Two proposed lower bounds for three attracting masses, 1, 2 and 5

In the 3D continuum (ħ = 1), three particles with masses 1, 2 and 5 have
H = p₁²/2 + p₂²/4 + p₃²/10 − 2/r₁₂ − 2/r₁₃ − 1/r₂₃.
E is the bottom of the spectrum at zero total momentum.
Test these claims.
(a) The local energy of exp(−2r₁₂/3 − 5r₁₃/6 − 5r₂₃/7) is at least its value for a large triangle, where the 1/r terms vanish and no cosine exceeds 1: E ≥ (−4/3 − 5/3 − 5/7 − 20/9 − 20/21 − 10/21)/4.
(b) The local energy of exp(−4r₁₂/3 − 5r₁₃/3 − 10r₂₃/7) is −26/7 − (20/9)·cos θ₁ − (20/21)·cos θ₂ − (10/21)·cos θ₃, with θᵢ the angle at i. A triangle's cosines sum to at most 3/2, at 60°, so E ≥ −26/7 − (20/9 + 20/21 + 10/21)/2.

Final and intermediate bounds are rounded outwards (lower ones down, upper ones up) unless marked otherwise, with their coefficients rounded in the safe direction. The gap comes from the printed bounds.

1. A trial state. Any state's mean energy bounds E from above. Put r₁₂ = x + y, r₁₃ = x + z, r₂₃ = y + z, with volume r₁₂r₁₃r₂₃ dx dy dz. For the weight exp(−αx − βy − γz), let Π = αβγ. In units of 1/Π³, the overlap (the integral of 1) is 2(α + β + γ)(αβ + αγ + βγ) − 4Π, and the integral of 1/r₁₂ is 2α²β² + (α + β + γ)Π. By parts, ψ = e^(−F) has ⟨p²⟩ = ⟨∇²F⟩/2. Take ψ = exp(−r₁₂ − 3r₁₃/2 − 3r₂₃/2).
ψ² has (α, β, γ) = (5, 5, 6), Π = 150 and overlap 2·16·85 − 4·150 = 2120. 1/r₁₂ gives 2·25² + 2400 = 3650, 1/r₁₃ gives 2·30² + 2400 = 4200 and 1/r₂₃ gives 2·30² + 2400 = 4200.
Then p₁² gives 3650 + (3/2)·4200 = 9950, p₂² gives 3650 + (3/2)·4200 = 9950 and p₃² gives (3/2)·4200 + (3/2)·4200 = 12600. The kinetic energy is (1/2)·9950 + (1/4)·9950 + 0.1·12600 = 17445/2 and the net attraction is 2·3650 + 2·4200 + 4200 = 19900.
Multiplying the exponents by λ gives ⟨H⟩ ≤ 4.1144λ² − 9.3867λ. At λ ≈ 1.141, E ≤ −9.3867²/(4·4.1144) ≤ −5.353.

2. A bound that holds. Each of these momenta is conjugate to its pair's separation, and is squared using p₁ + p₂ + p₃ = 0:
k₁₂ = 0.54p₁ − 0.46p₂, k₁₂² = 0.54p₁² + 0.46p₂² − 0.2484p₃²
k₁₃ = 2p₁/3 − p₃/3, k₁₃² = 2p₁²/3 − 2p₂²/9 + p₃²/3
k₂₃ = 2p₂/3 − p₃/3, k₂₃² = −2p₁²/9 + 2p₂²/3 + p₃²/3
The kinetic energy is at least 0.463k₁₂² + 0.442k₁₃² + 0.202k₂₃², term by term:
p₁²: 0.54·0.463 + (2/3)·0.442 − (2/9)·0.202 ≤ 1/2
p₂²: 0.46·0.463 − (2/9)·0.442 + (2/3)·0.202 ≤ 1/4
p₃²: −0.2484·0.463 + (1/3)·0.442 + (1/3)·0.202 ≤ 0.1
As ak² − g/r ≥ −g²/(4a), E ≥ −(4/0.463 + 4/0.442 + 1/0.202)/4 ≥ −5.660.

3. The claims.
(a) comes to −1.842 (rounded down), and is false: the trial state lies at least 3.511 below it. Those exponents are half the cusp values, so −1/r₁₂ − 1/r₁₃ − 1/(2r₂₃) is left over and the local energy has no lower bound.
(b) comes to about −5.540, which the bounds here don't decide. The argument fails. With unequal weights the equilateral triangle isn't the worst: the cosine terms reach 20/9 + 20/21 − 10/21 ≈ 2.698, not 1.825.

Result: −5.660 ≤ E ≤ −5.353. The gap is 5.7% of the trial state's total binding, 5.353.